Density-matrix conditions for a 2×6 ladder in the Hubbard model

The 12 sites have one orbital each, and the 16 bonds are 1–2–3–4–5–6, 7–8–9–10–11–12, 1–7, 2–8, 3–9, 4–10, 5–11 and 6–12. The Hamiltonian is H = −t Σ hᵢⱼ + U Σ nᵢ↑nᵢ↓, where hᵢⱼ = Σσ (c†ᵢσ cⱼσ + h.c.) hops along a bond. Here t = 1 and U = 4, so energies are in units of t.

We bound E₀, the lowest energy of this finite lattice model with 12 electrons and any spin, by minimizing ⟨H⟩ under conditions that every two-electron density matrix obeys. The dual solutions are verified in interval arithmetic.

Bounds are rounded outwards (lower ones down, upper ones up). Gaps, gains and their percentages come from the printed numbers.

The one-electron levels are ±2.802, ±2.247, ±1.445, ±0.802, ±0.555 and ±0.247, so 12 free electrons close a shell below a gap of 0.494. The best determinant found, which breaks spin symmetry with |n↑ − n↓| up to 0.81, gives E₀ ≤ −6.826 and a Lanczos vector of spin 0 over 853,776 determinants gives E₀ ≤ −7.846, a correlation energy of 1.020.

Averaged over spin rotations and the four permutations of the sites that preserve H, the one- and two-electron density matrices have 1428 distinct entries, which fix ⟨H⟩ and are tied by ⟨Σnᵢ⟩ = 12 and ⟨c†c(Σnᵢ − 12)⟩ = 0. Condition D asks for ⟨A†A⟩ ≥ 0 for every combination A of products cc, which gives blocks of 78 singlet and 66 triplet pairs. Alone, it lets all 66 electron pairs take the ground state of two electrons with the one-body terms divided by 11. That energy is at least −0.4736 for a singlet and −0.4590 for a triplet, so E₀ ≥ 66×(−0.4736) = −31.2576. This puts 10.23 electrons in one orbital.

Q does the same for c†c†, and G for c†c less a constant, with 144 charge and 144 spin operators. T1 and T2 ask for ⟨A†A + AA†⟩ ≥ 0 with A made of ccc or of c†cc, in which three-electron terms cancel. Here their terms lie on at most two sites or on one of the 28 connected triples. Symmetry splits the blocks further.

conditions | largest block | seconds | E₀ ≥ | gap/correlation energy
DQ | 24 | 2.5 | −11.340 | 343%
DG | 36 | 6.4 | −8.621 | 76%
DQG | 36 | 7.2 | −8.546 | 69%
DQG + T1 | 47 | 9.1 | −8.401 | 54%
DQG + T2 terms within a bond | 36 | 7.5 | −8.546 | 69%
DQG + T2 terms on any two sites | 102 | 10 | −8.340 | 48%
DQG + T1 + T2 | 144 | 22 | −8.178 | 33%

The optima found violate the missing conditions by these lowest eigenvalues, for A with a unit vector of coefficients over distinct products of spin orbitals.

optimum | Q (singlet, triplet) | G (charge, spin) | T1 (spin ½, 3/2) | T2 (spin ½, 3/2)
D | −4.7, −4.7 | −17, −51 | −3.8, −2.6 | −22, −22
DQ | imposed | −0.90, −0.87 | −0.12, −0.059 | −0.86, −0.70
DG | −0.053, −0.017 | imposed | −0.038, −0.019 | −0.064, −0.031
DQG | imposed | imposed | −0.023, −0.012 | −0.059, −0.032
DQG + T1 | imposed | imposed | imposed | −0.043, −0.024

A most violated T2 operator at the DQG optimum has 1%, 85% and 14% of its weight on one, two and three sites. Of the 0.368 that T1 and T2 gain together, T1 alone brings 39% and T2 within bonds 0%. Taking one block out of DQG lowers its unrounded bound by 0.365 for G's spin block, 0.160 for G's charge block, 0.065 for D's singlets, 0.065 for Q's singlets, 0.001 for D's triplets and 0.001 for Q's triplets. Some of the uncertified optimal moments compare with the symmetry-averaged trial state's as follows.

moment | DQ | DQG | all five | trial state
⟨n₁↑n₁↓⟩ | 0.052 | 0.081 | 0.088 | 0.091
⟨n₂↑n₂↓⟩ | 0.054 | 0.092 | 0.101 | 0.104
⟨n₃↑n₃↓⟩ | 0.056 | 0.098 | 0.106 | 0.112
⟨h₁₂⟩ | 1.054 | 0.854 | 0.861 | 0.857
⟨h₁₇⟩ | 0.969 | 0.914 | 0.911 | 0.933
⟨h₂₃⟩ | 1.156 | 0.911 | 0.929 | 0.935
⟨h₂₈⟩ | 0.229 | 0.532 | 0.513 | 0.470
⟨h₃₄⟩ | 0.731 | 0.810 | 0.799 | 0.745
⟨S₁·S₂⟩ | −0.709 | −0.296 | −0.295 | −0.302
⟨S₁·S₇⟩ | −0.595 | −0.330 | −0.325 | −0.353
⟨S₂·S₃⟩ | −0.838 | −0.274 | −0.296 | −0.312
⟨S₂·S₈⟩ | −0.043 | −0.156 | −0.173 | −0.179
natural occupation 5 | 1.792 | 1.580 | 1.527 | 1.528
natural occupation 6 | 1.753 | 1.293 | 1.338 | 1.340
natural occupation 7 | 0.247 | 0.707 | 0.662 | 0.660
natural occupation 8 | 0.208 | 0.420 | 0.472 | 0.472

As the electron number N varies, the first three rungs give these lower bounds.

N | best determinant | trial spin | E₀ ≤ | DQ | DG | DQG | last gap/correlation energy
8 | −9.826 | 0 | −11.140 | −13.250 | −11.845 | −11.742 | 46%
9 | −9.078 | 1/2 | −10.620 | −13.397 | −11.659 | −11.511 | 58%
10 | −8.526 | 0 | −10.011 | −13.238 | −11.134 | −10.966 | 64%
11 | −7.483 | 1/2 | −8.944 | −12.630 | −10.172 | −10.029 | 74%
12 | −6.826 | 0 | −7.846 | −11.340 | −8.621 | −8.546 | 69%
13 | −3.483 | 1/2 | −4.944 | −8.630 | −6.431 | −6.029 | 74%
14 | −0.526 | 0 | −2.011 | −5.238 | −3.764 | −2.966 | 64%